Bazley against Temple for masses 2, 1 and 50 and charges −3/4, −1 and 4

In the 3D continuum (ħ = 1), three particles with masses 2, 1 and 50 and charges −3/4, −1 and 4 have
H = p₁²/4 + p₂²/2 + p₃²/100 + 3/(4r₁₂) − 3/r₁₃ − 4/r₂₃.
E is the bottom of the spectrum at zero total momentum.

Final and intermediate bounds are rounded outwards (lower ones down, upper ones up), with the masses around a fixed centre rounded up. Gaps come from the printed bounds.

1. Bazley's projection. Since p₃² = (p₁ + p₂)² = p₁²/3 − p₂²/2 + (3/2)((2/3)p₁ + p₂)², the kinetic energy is at least that of masses 1.98 and 1.02 around a fixed centre. Without 3/(4r₁₂) the ground state is exp(−5.94r₁₃ − 4.08r₂₃), at −8.91 − 8.16 = −17.07, and the next level is 6.12 higher. That alone gives E ≥ −17.07. The bare ground state has ⟨r₁₂⟩ = 3/11.88 + 3/8.16 − (3·5.94² + 7·5.94·4.08 + 3·4.08²)/(2·10.02³) ≤ 0.4585, so by Cauchy–Schwarz 3/(4r₁₂) is at least (3/4)/0.4585 times its projector. That lifts this one state and leaves the next level where it is.
E ≥ −17.07 + min((3/4)/0.4585, 6.12) ≥ −15.435. It also shows that H's second level is at least −10.95.

2. Unscreened exponents. For ψ = exp(−5.77r₁₃ − 3.92r₂₃),
Hψ/ψ = −16.493018 + 0.0004/r₁₃ − 0.0016/r₂₃ + 3/(4r₁₂) − 0.452368·cos θ, with θ the angle at 3.
1/r₁₃ has mean and standard deviation 5.77, and 1/r₂₃ has 3.92; cos θ has mean 0 and variance 1/3. These are independent. Particle 2's cloud has the potential 1/r − (3.92 + 1/r)e^(−7.84r), and ⟨1/r₁₂²⟩ = ∫k dk/((1 + k²/133.1716)(1 + k²/61.4656))².
⟨1/r₁₂⟩ = 5.77·3.92·(5.77² + 3·5.77·3.92 + 3.92²)/9.69³ ≈ 2.89648
⟨1/r₁₂²⟩ = 2·22.6184²·48.6593/17.9265² − 8·22.6184⁴·ln(5.77/3.92)/17.9265³ ≈ 14.4228, so Var(1/r₁₂) ≈ 6.0332
⟨1/(r₁₂r₁₃)⟩ = 5.77²·3.92·13.61/9.69² ≈ 18.9168, so their covariance is about 2.2041
⟨1/(r₁₂r₂₃)⟩ = 3.92²·5.77·15.46/9.69² ≈ 14.5986, so their covariance is about 3.2444
⟨cos θ/r₁₂⟩ = 22.6184²/9.69³ ≈ 0.56228
H's mean is −16.493018 + 0.0004·5.77 − 0.0016·3.92 + (3/4)·2.89648, between −14.325 and −14.324, so E ≤ −14.324. Its variance, about (0.0004·5.77)² + (0.0016·3.92)² + 0.452368²/3 + (9/16)·6.0332 + 0.0006·2.2041 − 0.0024·3.2444 − 0.678552·0.56228, is at most 3.074.
Temple's inequality, mean − variance/(second level − mean), gives E ≥ −14.325 − 3.074/(14.324 − 10.95) ≥ −15.237.

3. Screened exponents. For ψ = exp(−5.5r₁₃ − 3.6r₂₃),
Hψ/ψ = −14.4746 − 0.14/r₁₃ − 0.328/r₂₃ + 3/(4r₁₂) − 0.396·cos θ.
1/r₁₃ has mean and standard deviation 5.5, and 1/r₂₃ has 3.6.
⟨1/r₁₂⟩ = 5.5·3.6·(5.5² + 3·5.5·3.6 + 3.6²)/9.1³ ≈ 2.696067
⟨1/r₁₂²⟩ = 2·19.8²·43.21/17.29² − 8·19.8⁴·ln(5.5/3.6)/17.29³ ≈ 12.51380, so Var(1/r₁₂) ≈ 5.2450
⟨1/(r₁₂r₁₃)⟩ = 5.5²·3.6·12.7/9.1² ≈ 16.70124, so their covariance is about 1.8729
⟨1/(r₁₂r₂₃)⟩ = 3.6²·5.5·14.6/9.1² ≈ 12.56718, so their covariance is about 2.8613
⟨cos θ/r₁₂⟩ = 19.8²/9.1³ ≈ 0.52024
H's mean is −14.4746 − 0.14·5.5 − 0.328·3.6 + (3/4)·2.696067, between −14.404 and −14.403, so E ≤ −14.403. Its variance, about (0.14·5.5)² + (0.328·3.6)² + 0.396²/3 + (9/16)·5.2450 − 0.21·1.8729 − 0.492·2.8613 − 0.594·0.52024, is at most 2.880.
Temple's inequality gives E ≥ −14.404 − 2.880/(14.403 − 10.95) ≥ −15.239.

4. Retuned exponents, aimed at Temple's bound. For ψ = exp(−5.7r₁₃ − 3.75r₂₃),
Hψ/ψ = −15.619275 − 0.036/r₁₃ − 0.175/r₂₃ + 3/(4r₁₂) − 0.4275·cos θ.
1/r₁₃ has mean and standard deviation 5.7, and 1/r₂₃ has 3.75.
⟨1/r₁₂⟩ = 5.7·3.75·(5.7² + 3·5.7·3.75 + 3.75²)/9.45³ ≈ 2.803303
⟨1/r₁₂²⟩ = 2·21.375²·46.5525/18.4275² − 8·21.375⁴·ln(5.7/3.75)/18.4275³ ≈ 13.52633, so Var(1/r₁₂) ≈ 5.6678
⟨1/(r₁₂r₁₃)⟩ = 5.7²·3.75·13.2/9.45² ≈ 18.00907, so their covariance is about 2.0302
⟨1/(r₁₂r₂₃)⟩ = 3.75²·5.7·15.15/9.45² ≈ 13.59836, so their covariance is about 3.0860
⟨cos θ/r₁₂⟩ = 21.375²/9.45³ ≈ 0.54140
H's mean is −15.619275 − 0.036·5.7 − 0.175·3.75 + (3/4)·2.803303, between −14.379 and −14.378, so E ≤ −14.378. Its variance, about (0.036·5.7)² + (0.175·3.75)² + 0.4275²/3 + (9/16)·5.6678 − 0.054·2.0302 − 0.2625·3.0860 − 0.64125·0.54140, is at most 2.455.
Temple's inequality gives E ≥ −14.379 − 2.455/(14.378 − 10.95) ≥ −15.096.

Result: −15.096 ≤ E ≤ −14.403. Relative to the trial state's total binding, 14.403, the gaps are 18.5% (no repulsion), 7.2% (Bazley), 5.8% (Temple, unscreened exponents), 5.8% (Temple, screened exponents) and 4.8% (Temple, retuned exponents). A large basis gives −14.435 (uncertified), 0.661 above the lower bound and 0.032 below the upper. By Eckart's inequality, the ground state's weight in exp(−5.5r₁₃ − 3.6r₂₃) is at least (14.403 − 10.95)/(15.096 − 10.95) ≥ 0.83.

Second case. Three particles with masses 2, 1 and 50 and charges −1, −1 and 6 have
H = p₁²/4 + p₂²/2 + p₃²/100 + 1/r₁₂ − 6/r₁₃ − 6/r₂₃.

1. Bazley's projection. Since p₃² = (p₁ + p₂)² = p₁²/2 − p₂² + 2((1/2)p₁ + p₂)², the kinetic energy is at least that of masses 1.97 and 1.03 around a fixed centre. Without 1/r₁₂ the ground state is exp(−11.82r₁₃ − 6.18r₂₃), at −35.46 − 18.54 = −54, and the next level is 13.905 higher. That alone gives E ≥ −54. The bare ground state has ⟨r₁₂⟩ = 3/23.64 + 3/12.36 − (3·11.82² + 7·11.82·6.18 + 3·6.18²)/(2·18³) ≤ 0.2801, so by Cauchy–Schwarz 1/r₁₂ is at least 1/0.2801 times its projector.
E ≥ −54 + min(1/0.2801, 13.905) ≥ −50.430. It also shows that H's second level is at least −40.095.

2. Unscreened exponents. For ψ = exp(−11.5r₁₃ − 5.88r₂₃),
Hψ/ψ = −52.017944 − 0.02/r₁₃ − 0.0024/r₂₃ + 1/r₁₂ − 1.3524·cos θ, with θ the angle at 3.
1/r₁₃ has mean and standard deviation 11.5, and 1/r₂₃ has 5.88; cos θ has mean 0 and variance 1/3. These are independent. Particle 2's cloud has the potential 1/r − (5.88 + 1/r)e^(−11.76r), and ⟨1/r₁₂²⟩ = ∫k dk/((1 + k²/529)(1 + k²/138.2976))².
⟨1/r₁₂⟩ = 11.5·5.88·(11.5² + 3·11.5·5.88 + 5.88²)/17.38³ ≈ 4.7616446
⟨1/r₁₂²⟩ = 2·67.62²·166.8244/97.6756² − 8·67.62⁴·ln(11.5/5.88)/97.6756³ ≈ 39.509127, so Var(1/r₁₂) ≈ 16.8359
⟨1/(r₁₂r₁₃)⟩ = 11.5²·5.88·23.26/17.38² ≈ 59.880190, so their covariance is about 5.12128
⟨1/(r₁₂r₂₃)⟩ = 5.88²·11.5·28.88/17.38² ≈ 38.014575, so their covariance is about 10.0161
⟨cos θ/r₁₂⟩ = 67.62²/17.38³ ≈ 0.870966
H's mean is −52.017944 − 0.02·11.5 − 0.0024·5.88 + 4.7616446, between −47.501 and −47.500, so E ≤ −47.500. Its variance, about (0.02·11.5)² + (0.0024·5.88)² + 1.3524²/3 + 16.8359 − 0.04·5.12128 − 0.0048·10.0161 − 2.7048·0.870966, is at most 14.89.
Temple's inequality, mean − variance/(second level − mean), gives E ≥ −47.501 − 14.89/(47.500 − 40.095) ≥ −49.512.

3. Screened exponents. For ψ = exp(−11.4r₁₃ − 5.3r₂₃),
Hψ/ψ = −48.1155 − 0.072/r₁₃ − 0.594/r₂₃ + 1/r₁₂ − 1.2084·cos θ.
1/r₁₃ has mean and standard deviation 11.4, and 1/r₂₃ has 5.3.
⟨1/r₁₂⟩ = 11.4·5.3·(11.4² + 3·11.4·5.3 + 5.3²)/16.7³ ≈ 4.40178
⟨1/r₁₂²⟩ = 2·60.42²·158.05/101.87² − 8·60.42⁴·ln(11.4/5.3)/101.87³ ≈ 33.9557, so Var(1/r₁₂) ≈ 14.580
⟨1/(r₁₂r₁₃)⟩ = 11.4²·5.3·22/16.7² ≈ 54.3345, so their covariance is about 4.1542
⟨1/(r₁₂r₂₃)⟩ = 5.3²·11.4·28.1/16.7² ≈ 32.2649, so their covariance is about 8.9355
⟨cos θ/r₁₂⟩ = 60.42²/16.7³ ≈ 0.78381
H's mean is −48.1155 − 0.072·11.4 − 0.594·5.3 + 4.40178, between −47.683 and −47.682, so E ≤ −47.682. Its variance, about (0.072·11.4)² + (0.594·5.3)² + 1.2084²/3 + 14.580 − 0.144·4.1542 − 1.188·8.9355 − 2.4168·0.78381, is at most 12.55.
Temple's inequality gives E ≥ −47.683 − 12.55/(47.682 − 40.095) ≥ −49.338.

4. Retuned exponents, aimed at Temple's bound. For ψ = exp(−11.5r₁₃ − 5.6r₂₃),
Hψ/ψ = −50.3786 − 0.02/r₁₃ − 0.288/r₂₃ + 1/r₁₂ − 1.288·cos θ.
1/r₁₃ has mean and standard deviation 11.5, and 1/r₂₃ has 5.6.
⟨1/r₁₂⟩ = 11.5·5.6·(11.5² + 3·11.5·5.6 + 5.6²)/17.1³ ≈ 4.59552
⟨1/r₁₂²⟩ = 2·64.4²·163.61/100.89² − 8·64.4⁴·ln(11.5/5.6)/100.89³ ≈ 36.9059, so Var(1/r₁₂) ≈ 15.787
⟨1/(r₁₂r₁₃)⟩ = 11.5²·5.6·22.7/17.1² ≈ 57.4933, so their covariance is about 4.6448
⟨1/(r₁₂r₂₃)⟩ = 5.6²·11.5·28.6/17.1² ≈ 35.2734, so their covariance is about 9.5385
⟨cos θ/r₁₂⟩ = 64.4²/17.1³ ≈ 0.82944
H's mean is −50.3786 − 0.02·11.5 − 0.288·5.6 + 4.59552, between −47.626 and −47.625, so E ≤ −47.625. Its variance, about (0.02·11.5)² + (0.288·5.6)² + 1.288²/3 + 15.787 − 0.04·4.6448 − 0.576·9.5385 − 2.576·0.82944, is at most 11.18.
Temple's inequality gives E ≥ −47.626 − 11.18/(47.625 − 40.095) ≥ −49.111.

Result: −49.111 ≤ E ≤ −47.682. Relative to the trial state's total binding, 47.682, the gaps are 13.3% (no repulsion), 5.8% (Bazley), 3.8% (Temple, unscreened exponents), 3.5% (Temple, screened exponents) and 3.0% (Temple, retuned exponents). A large basis gives −47.723 (uncertified). By Eckart's inequality, the ground state's weight in exp(−11.4r₁₃ − 5.3r₂₃) is at least (47.682 − 40.095)/(49.111 − 40.095) ≥ 0.84.